Weighted clusters for the SU(3) Heisenberg model on a bond-depleted body-centred cubic lattice, J = (1, 1, 1, 1)

SU(3) spins, each with three colours, sit on an infinite body-centred cubic lattice with 1/3 of its bonds removed. Its 3D cell has three sites (A, B, C), and B(0,−1,0) is B shifted by (0,−1,0) cells. Each cell's eight bonds form four symmetry classes:
class 1, J₁ = 1: A–B, A–B(0,−1,0), A–B(0,0,1) (making sheets)
class 2, J₂ = 1: A–C, A–C(0,1,0), A–C(0,0,−1) (making sheets)
class 3, J₃ = 1: A–A(1,0,0) (making chains)
class 4, J₄ = 1: B–B(1,0,0) (making chains)
H = Σ J Pᵢⱼ counts each bond once. Pᵢⱼ swaps two sites' colours. Bound the ground-state energy per site, e.

Bounds are rounded outwards (lower ones down, upper ones up). Gaps and percentages come from the printed numbers.

Let p₁, p₂, p₃, p₄ be the means of ⟨P⟩ over each class. Then e = p₁ + p₂ + (1/3)p₃ + (1/3)p₄. The contents of Young diagrams with at most three rows show 3p₂ + 2p₃ ≥ −2 on a five-arm star (A, C, A(1,0,0), A(−1,0,0), C(0,1,0), C(0,0,−1)), 3p₁ + 2p₄ ≥ −2 on a five-arm star (B, A, A(0,1,0), A(0,0,−1), B(1,0,0), B(−1,0,0)) and 3p₁ + 3p₂ ≥ −2 on a six-arm star (A, B, C, B(0,−1,0), B(0,0,1), C(0,1,0), C(0,0,−1)). Multiplying by 1/6, 1/6 and 1/6 and summing gives e ≥ −1.0000.

Any state bounds e from above. These repeat a unit along the given cell vectors, perhaps with commuting or disjoint gates on top, so that interval arithmetic can evaluate them on the infinite lattice.
optimized unit | repeated by | e ≤
six unentangled spins | (2,0,0) (0,1,0) (0,0,1) | 10⁻⁶
one 10-site and one 8-site cluster | (2,−1,−1) (1,2,1) (1,0,1) | −0.2686
one 10-site and one 8-site cluster joined by six 3-site gates | (2,−1,−1) (1,2,1) (1,0,1) | −0.3873

For Anderson's cluster bound, spread one cell's total couplings, 3 for p₁, 3 for p₂, 1 for p₃ and 1 for p₄, over the matching terms in a cluster, to make an operator W. Averaged over its symmetry copies, ⟨W⟩ = 3e in the ground state, so e ≥ λ/3 for its lowest eigenvalue λ. The weights can be tuned, and other terms added with weights that cancel over equivalent places, since neither changes that average. These are four of 28 clusters tried with tuned weights, each the best trade-off of bound and simplicity in its size range, except III, picked as a weaker contrast:
I, a square with three of its 16 neighbours: A, B, A(0,1,0), C(0,1,0), B(−1,0,0), A(−1,0,0), A(−1,1,0)
II, B with its five neighbours and three further sites: B, A, B(−1,0,0), A(0,1,0), A(0,0,−1), B(1,0,0), A(1,0,0), C(0,1,0), C(0,0,−1)
III, a hexagon with three of its 25 neighbours: A, B, A(0,1,0), A(1,1,0), C(1,1,0), A(1,0,0), B(1,0,0), B(0,0,1), B(0,1,1)
IV, A with seven of its eight neighbours and three further sites: A, A(−1,0,0), B, B(0,−1,0), B(0,0,1), C, C(0,1,0), C(0,0,−1), B(−1,0,0), B(−1,−1,0), B(−1,0,1)

The table has certified lower bounds on e, with the number of free weights in brackets. The gap is from a row's best bound to the best trial state's energy, relative to 1.2762, that state's depth below the infinite-temperature energy 8/9.
cluster | sites | bonds by class | equal weights | tuned weights | added pair terms | added three-site terms | gap | seconds
I | 7 | 4+2+2+1 | −1.4107 | −1.3272 (1) | −1.3272 (2) | −1.2855 (3) | 70% | 0.2
II | 9 | 4+4+1+2 | −1.3307 | −1.1567 (4) | −1.1336 (8) | −1.1011 (19) | 56% | 1
III | 9 | 6+2+2+1 | −1.5798 | −1.3272 (2) | −1.3114 (6) | −1.2534 (13) | 68% | 0.8
IV | 11 | 6+3+1+3 | −1.0715 | −0.9196 (1) | −0.9196 (2) | not run | 42% | 5
On IV, tuned weights close 22% of the gap from −1.0715 and added pair terms none.

Number the sites of IV from 1 to 11. Each row's terms share its weight evenly.
for | terms | equal weight | mean in a ground state of that W | tuned weight
p₁ | 1–3, 1–4, 1–5 | 1.5 | 0.086 | 2.58
p₁ | 2–9, 2–10, 2–11 | 1.5 | −0.506 | 0.42
p₂ | 1–6, 1–7, 1–8 | 3 | −0.577 | 3
p₃ | 1–2 | 1 | −0.036 | 1
p₄ | 3–9, 4–10, 5–11 | 1 | −0.816 | 1
Equal weights let p₁ be −0.506 on 2–9 but 0.086 on the equivalent 1–3. Tuning gives these two terms the weights 0.14 and 0.86, and both means become −0.128 in a mixture of the tuned W's lowest states. For the Young diagrams [5,4,2], [5,5,1], [6,4,1], [6,3,2], [5,3,3], W's lowest levels are −2.7588, −2.7584, −2.7457, −2.7051, −2.6918, and no other sector goes below the least of them. With these rounded weights, interval Cholesky factorization proves W ≥ −2.7588, so e ≥ −0.9196.

So −0.9196 ≤ e ≤ −0.3873, which is 0.3873 to 0.9196 below the unentangled state's 0. Diagonalizing 9 sites with periods (1,1,0) (1,0,1) (1,−1,−1) gives an uncertified −0.3333, which the upper bound rules out for the infinite lattice.
uncertified mean | optimum of cluster IV | best trial state | difference × coefficient in e
p₁ | −0.1279 | −0.1303 | −0.0024
p₂ | −0.4251 | −0.2129 | 0.2122
p₃ | −0.2407 | 0.0452 | 0.0953
p₄ | −0.8590 | −0.1776 | 0.2271
The last column adds up to 0.5322, which differs from cluster IV's gap of 0.5323 owing to rounding.

Retuning cluster II, without added terms, at other values of J₃ gives these bounds, beside its uncertified means:
J₃ | e ≥ | p₁ | p₂ | p₃ | p₄
0.25 | −1.0499 | −0.30 | −0.58 | −0.11 | −0.46
0.5 | −1.0721 | −0.33 | −0.54 | −0.38 | −0.43
0.75 | −1.1102 | −0.32 | −0.52 | −0.52 | −0.44
1.25 | −1.2089 | −0.27 | −0.49 | −0.66 | −0.51
1.5 | −1.2659 | −0.24 | −0.49 | −0.71 | −0.55
2 | −1.3920 | −0.16 | −0.48 | −0.80 | −0.65